Order of two Bloch levels at A in a tetragonal lattice with space group P4₂22

A particle in the infinite continuum has H = −∇² + V, with

V = −0.1 C₁ − 0.1 C₂ − 0.1 C₃ + 0.2 C₄
C₁ = cos x + cos y
C₂ = cos 2z
C₃ = cos x cos z − cos y cos z
C₄ = sin x sin y sin z

The coordinates are the phases bᵢ·r of the cell's reciprocal basis, so ∇² = ∂x² + ∂y² + 0.25∂z², with energies in units of ħ²b₁²/2m. Reciprocal vectors G = (h, j, l) have integer entries, and |G|² = h² + j² + 0.25l².

At Bloch vector k = (1/2, 1/2, 1/2), sector A is even under (x, y, z) → (−x, y, −z), and odd under (y, −x, z + π). Sector B is even under (−y, x, z + π), and odd under (−x, y, −z). Bound their lowest levels, E_A and E_B, and Δ = E_B − E_A.

Bounds are rounded outwards (lower ones down, upper ones up), and each term in a sum's upper bound is rounded up. Percentages, and bounds on Δ for this V, come from the printed numbers.

Term by term V ≥ −(0.1×2 + 0.1×1 + 0.1×2 + 0.2×1) = −0.7, and subdividing the cell proves V ≥ v = −0.301.

Sector A has symmetrized waves of kinetic energy 0.5625, 1.0625, 2.0625, …, of which nine are needed.

function | kinetic energy t | mean square
f₁ = cos(x/2) sin(y/2) cos(z/2) − sin(x/2) cos(y/2) sin(z/2) | 0.5625 | 1/4
f₂ = cos(x/2) sin(y/2) cos(3z/2) + sin(x/2) cos(y/2) sin(3z/2) | 1.0625 | 1/4
f₃ = cos(x/2) sin(y/2) cos(5z/2) − sin(x/2) cos(y/2) sin(5z/2) | 2.0625 | 1/4
f₄ = sin(3x/2) cos(y/2) sin(z/2) − cos(x/2) sin(3y/2) cos(z/2) | 2.5625 | 1/4
f₅ = cos(3x/2) sin(y/2) cos(z/2) − sin(x/2) cos(3y/2) sin(z/2) | 2.5625 | 1/4
f₆ = sin(3x/2) cos(y/2) sin(3z/2) + cos(x/2) sin(3y/2) cos(3z/2) | 3.0625 | 1/4
f₇ = cos(3x/2) sin(y/2) cos(3z/2) + sin(x/2) cos(3y/2) sin(3z/2) | 3.0625 | 1/4
f₈ = cos(3x/2) sin(3y/2) cos(z/2) − sin(3x/2) cos(3y/2) sin(z/2) | 4.5625 | 1/4
f₉ = cos(3x/2) sin(3y/2) cos(3z/2) + sin(3x/2) cos(3y/2) sin(3z/2) | 5.0625 | 1/4

C₁f₁ = −(1/2) f₄ + (1/2) f₅
C₂f₁ = (1/2) f₂ + (1/2) f₃
C₃f₁ = (1/2) f₁ + (1/2) f₂ + (1/4) f₄ + (1/4) f₅ − (1/4) f₆ + (1/4) f₇
C₄f₁ = −(1/8) f₁ + (1/8) f₂ + (1/8) f₄ + (1/8) f₅ + (1/8) f₆ − (1/8) f₇ + (1/8) f₈ − (1/8) f₉
Vf₁ = −0.075 f₁ − 0.075 f₂ − 0.05 f₃ + 0.05 f₄ − 0.05 f₅ + 0.05 f₆ − 0.05 f₇ + 0.025 f₈ − 0.025 f₉

So f₁ has energy θ = 0.5625 − 0.075 = 0.4875, and squared couplings (after normalization) w₂ = 0.075² = 0.005625, w₃ = 0.05² = 0.0025, w₄ = 0.05² = 0.0025, w₅ = 0.05² = 0.0025, w₆ = 0.05² = 0.0025, w₇ = 0.05² = 0.0025, w₈ = 0.025² = 0.000625 and w₉ = 0.025² = 0.000625. Orthogonal to f₁, H ≥ t + v ≥ 1.0625 − 0.301 = 0.7615. By the Schur complement, any E below 0.7615 with Σ w/(t + v − E) ≤ θ − E is a lower bound. At E = 0.461 the sum is 0.005625/0.3005 + 0.0025/1.3005 + 0.005/1.8005 + 0.005/2.3005 + 0.000625/3.8005 + 0.000625/4.3005 ≤ 0.0188 + 0.0020 + 0.0028 + 0.0022 + 0.0002 + 0.0002 = 0.0262, and θ − E = 0.0265, so E_A ≥ 0.461. Temple's inequality, with variance Σw = 0.019375 and the second level at least 0.7615, gives 0.4875 − 0.019375/0.274 ≥ 0.416. V averages 0 in f₂, so f₁ + u f₂ has energy (0.4875 − 0.15 u + 1.0625 u²)/(1 + u²), and u = 0.13 gives E_A ≤ 0.478.

Sector B starts at t = 0.5625, 1.0625, 2.0625, …, of which nine are needed.

function | t | mean square
g₁ = cos(x/2) sin(y/2) sin(z/2) + sin(x/2) cos(y/2) cos(z/2) | 0.5625 | 1/4
g₂ = cos(x/2) sin(y/2) sin(3z/2) − sin(x/2) cos(y/2) cos(3z/2) | 1.0625 | 1/4
g₃ = cos(x/2) sin(y/2) sin(5z/2) + sin(x/2) cos(y/2) cos(5z/2) | 2.0625 | 1/4
g₄ = cos(3x/2) sin(y/2) sin(z/2) + sin(x/2) cos(3y/2) cos(z/2) | 2.5625 | 1/4
g₅ = sin(3x/2) cos(y/2) cos(z/2) + cos(x/2) sin(3y/2) sin(z/2) | 2.5625 | 1/4
g₆ = cos(3x/2) sin(y/2) sin(3z/2) − sin(x/2) cos(3y/2) cos(3z/2) | 3.0625 | 1/4
g₇ = sin(3x/2) cos(y/2) cos(3z/2) − cos(x/2) sin(3y/2) sin(3z/2) | 3.0625 | 1/4
g₈ = cos(3x/2) sin(3y/2) sin(z/2) + sin(3x/2) cos(3y/2) cos(z/2) | 4.5625 | 1/4
g₉ = cos(3x/2) sin(3y/2) sin(3z/2) − sin(3x/2) cos(3y/2) cos(3z/2) | 5.0625 | 1/4

C₁g₁ = (1/2) g₄ + (1/2) g₅
C₂g₁ = −(1/2) g₂ + (1/2) g₃
C₃g₁ = −(1/2) g₁ + (1/2) g₂ − (1/4) g₄ + (1/4) g₅ + (1/4) g₆ + (1/4) g₇
C₄g₁ = (1/8) g₁ + (1/8) g₂ − (1/8) g₄ + (1/8) g₅ − (1/8) g₆ − (1/8) g₇ − (1/8) g₈ − (1/8) g₉
Vg₁ = 0.075 g₁ + 0.025 g₂ − 0.05 g₃ − 0.05 g₄ − 0.05 g₅ − 0.05 g₆ − 0.05 g₇ − 0.025 g₈ − 0.025 g₉

Here θ = 0.5625 + 0.075 = 0.6375, and w₂ = 0.025² = 0.000625, w₃ = 0.05² = 0.0025, w₄ = 0.05² = 0.0025, w₅ = 0.05² = 0.0025, w₆ = 0.05² = 0.0025, w₇ = 0.05² = 0.0025, w₈ = 0.025² = 0.000625 and w₉ = 0.025² = 0.000625. E must stay below 1.0625 − 0.301 = 0.7615. At E = 0.624 the sum is 0.000625/0.1375 + 0.0025/1.1375 + 0.005/1.6375 + 0.005/2.1375 + 0.000625/3.6375 + 0.000625/4.1375 ≤ 0.0046 + 0.0022 + 0.0031 + 0.0024 + 0.0002 + 0.0002 = 0.0127, and θ − E = 0.0135, so E_B ≥ 0.624. Temple's inequality, with variance Σw = 0.014375, gives 0.6375 − 0.014375/0.124 ≥ 0.521. V averages 0 in g₃, so g₁ + u g₃ has energy (0.6375 − 0.1 u + 2.0625 u²)/(1 + u²), and u = 0.035 gives E_B ≤ 0.636.

So far 0.146 ≤ Δ ≤ 0.175, which already puts A lower. Now let P project on a sector's n functions of least kinetic energy, listed above or not. Ritz's upper bound ignores the rest. Schur's lower bound keeps the couplings to them, but lowers V to −0.301 among them. Aronszajn's lowers W = V + 0.301 ≥ 0 to WP(PWP)⁻¹PW, and also bounds the second level, which Temple's inequality needs.

sector | n | Ritz (upper) | Schur | Aronszajn | Temple | (upper − best lower)/splitting | time
A | 1 | 0.488 | 0.461 | 0.464 | 0.425 | 15% | 5 ms
A | 3 | 0.4757 | 0.4704 | 0.4705 | 0.4566 | 3.3% | 4 ms
A | 7 | 0.47130 | 0.47101 | 0.47101 | 0.46940 | 0.18% | 4 ms
A | 16 | 0.4710380 | 0.4710349 | 0.4710350 | 0.4710040 | 0.0019% | 6 ms
B | 1 | 0.638 | 0.625 | 0.625 | 0.526 | 8.2% | 4 ms
B | 3 | 0.6346 | 0.6288 | 0.6289 | 0.6077 | 3.6% | 4 ms
B | 7 | 0.62997 | 0.62963 | 0.62964 | 0.62697 | 0.21% | 4 ms
B | 16 | 0.6296690 | 0.6296655 | 0.6296655 | 0.6296169 | 0.0022% | 5 ms
B | 37 | 0.62966572 | 0.62966570 | 0.62966570 | 0.62966537 | 1.3×10⁻⁵% | 8 ms

Hence 0.15862770 ≤ Δ ≤ 0.15863072, and A is lower. Among all the levels at this k (uncertified), E_A is band 3 and E_B is band 6.

First-order perturbation theory gives Δ = 0.15. Second order gives 0.4875 − 0.005625/0.5 − 0.0025/1.5 − 0.005/2 − 0.005/2.5 − 0.000625/4 − 0.000625/4.5 ≈ 0.469788 for A, which is provably too low, by about 0.79% of |Δ|. For B it gives 0.6375 − 0.000625/0.5 − 0.0025/1.5 − 0.005/2 − 0.005/2.5 − 0.000625/4 − 0.000625/4.5 ≈ 0.629788, which is provably too high, by about 0.077% of |Δ|.

With λV in place of V, the two unrounded second-order sums predict Δ ≈ 0.15 λ + 0.01 λ².

λ | predicted | certified Δ
−1 | −0.140 | [−0.139, −0.138]
0.25 | 0.0381 | [0.0381, 0.0382]
0.5 | 0.0775 | [0.0773, 0.0774]
1 | 0.160 | [0.158, 0.159]
2 | 0.340 | [0.328, 0.329]
4 | 0.760 | [0.671, 0.672]